Lowest energy at 2 flux quanta per cell in a rectangular lattice with plane group p2mg

A spinless charge in the infinite plane has H = (−i∇ − A)² + V, with

V = −0.05 C₁ − 0.1 C₂ − 0.05 C₃
C₁ = cos y
C₂ = sin x sin y
C₃ = cos 2y

The coordinates are the phases bᵢ·r of the cell's reciprocal basis, so ∇² = ∂x² + 0.5∂y², with energies in units of ħ²b₁²/2m. Reciprocal vectors G = (h, j) have integer entries, and |G|² = h² + 0.5j². Lengths are in units of 1/b₁. The field B = curl A is uniform, and B times the cell's area is 2π × 2. Bound the bottom E₀ of the spectrum.

Bounds are rounded outwards (lower ones down, upper ones up) unless marked ≈, and the factors exp(−X/2) and √(1 − exp(−X)) below are rounded up. Percentages come from the printed numbers.

The cell's area is 4π²/√0.5, so B ≈ 0.22507908, and without V the Landau levels are (2n + 1)B. Term by term V ≥ −(0.05×1 + 0.1×1 + 0.05×1) = −0.2, and subdividing the cell proves V ≥ v = −0.12. Hence E₀ ≥ B + v ≥ 0.1050. By the diamagnetic inequality, E₀ is also at least its value with no field, which plane waves put above −0.0049. To mix the two, let K = (−i∇ − A)² ≥ B and write H = 0.9K + (0.1K + V). The bracket is at least the bottom of −0.1∇² + V, which plane waves put above −0.0412. So E₀ ≥ 0.9B − 0.0412 ≥ 0.1613, better than either.

Let P project on the lowest Landau level. It turns a wave exp(iG·r) into exp(−X/2) times a unitary, with X = |G|²/2B. These are the waves of V and V²:

wave | G² | sum of coefficients' sizes ≤ | X | exp(−X/2) ≤
C₁ | 0.5 | 1 | 1.1107 | 0.574
C₂ | 1.5 | 1 | 3.3322 | 0.189
C₃ | 2 | 1 | 4.44 | 0.109
C₄ = sin x sin 2y | 3 | 1 | 6.66 | 0.036
C₅ = cos 2x | 4 | 1 | 8.89 | 0.012
C₆ = cos 3y | 4.5 | 1 | 10.0 | 0.007
C₇ = sin x sin 3y | 5.5 | 1 | 12.2 | 0.003
C₈ = cos 2x cos 2y | 6 | 1 | 13.3 | 0.002
C₉ = cos 4y | 8 | 1 | 17.8 | 0.001

So ‖PVP‖ ≤ 0.05×0.574 + 0.1×0.189 + 0.05×0.109 = 0.05305. Each wave leaks out of the level with amplitude √(1 − exp(−X)), so the squared coupling to higher levels is at most (0.05×0.819 + 0.1×0.982 + 0.05×0.995)² ≤ 0.03569. It's also at most ‖PV²P‖, and
V² = 0.005 + 0.0025 C₁ − 0.005 C₂ − 0.00125 C₃ + 0.005 C₄ − 0.0025 C₅ + 0.0025 C₆ + 0.005 C₇ + 0.0025 C₈ + 0.00125 C₉
makes that at most 0.005 + 0.0025×0.574 + 0.005×0.189 + 0.00125×0.109 + 0.005×0.036 + 0.0025×0.012 + 0.0025×0.007 + 0.005×0.003 + 0.0025×0.002 + 0.00125×0.001 ≤ 0.00777. The two blocks of H are at least B − 0.05305 ≥ 0.17202 and 3B + v ≥ 0.55523. The 2×2 matrix with that diagonal and squared coupling 0.00777 gives E₀ ≥ 0.1527, which is no improvement. From above, the level's Gaussian state damps each wave by exp(−X). Centred at (0, 0)π, where C₁ ≈ 1.00, C₂ ≈ 0 and C₃ ≈ 1.00, it gives E₀ ≤ 0.2081.

The unitaries for (1, 0) and (0, 1) commute up to exp(±2πi × 1/2), so they reduce to 2×2 clock and shift matrices, times phases exp(iθ₁) and exp(iθ₂). Now let P keep N levels. At each θ, Ritz's method gives an upper bound. Any E < (2N + 1)B + v is a lower one if no eigenvalue falls below it on subtracting [PV²P − (PVP)²]/[(2N + 1)B + v − E] (Schur). The best state's energy is stationary in θ, so a grid of half-spacing δ misses it by at most ½Σ|V(G)|(|h| + |j|)²δ² ≈ 0.325δ², an allowance that the lower bounds include.

N | (2N + 1)B + v | E₀ ≥ | E₀ ≤ | width/(B − E₀) | allowance for θ | time
1 | 0.56 | 0.1744 | 0.1853 | 26% | 0.00028 | 0.5 s
2 | 1.01 | 0.1804 | 0.1853 | 12% | 3.1×10⁻⁵ | 0.6 s
4 | 1.91 | 0.1822 | 0.1839 | 4.0% | 3.1×10⁻⁵ | 0.6 s
8 | 3.71 | 0.182702 | 0.182761 | 0.14% | 3.4×10⁻⁶ | 0.7 s
32 | 14.51 | 0.1827068 | 0.1827103 | 0.0083% | 3.4×10⁻⁶ | 3.3 s

So 0.1827068 ≤ E₀ ≤ 0.1827103, and the lattice lowers the energy by between 0.0423687 and 0.0423723. The lowest level's upper bound alone finds 94% of the proved 0.0423687. At other fields:

flux quanta | B | E₀ | B − E₀
0 | 0 | [−0.0049, −0.0048] | [0.0048, 0.0049]
1 | 0.11254 | [0.0898, 0.0900] | [0.0225, 0.0228]
2 | 0.22507908 | [0.1827068, 0.1827103] | [0.0423687, 0.0423723]
4 | 0.45016 | [0.3879, 0.3881] | [0.0620, 0.0623]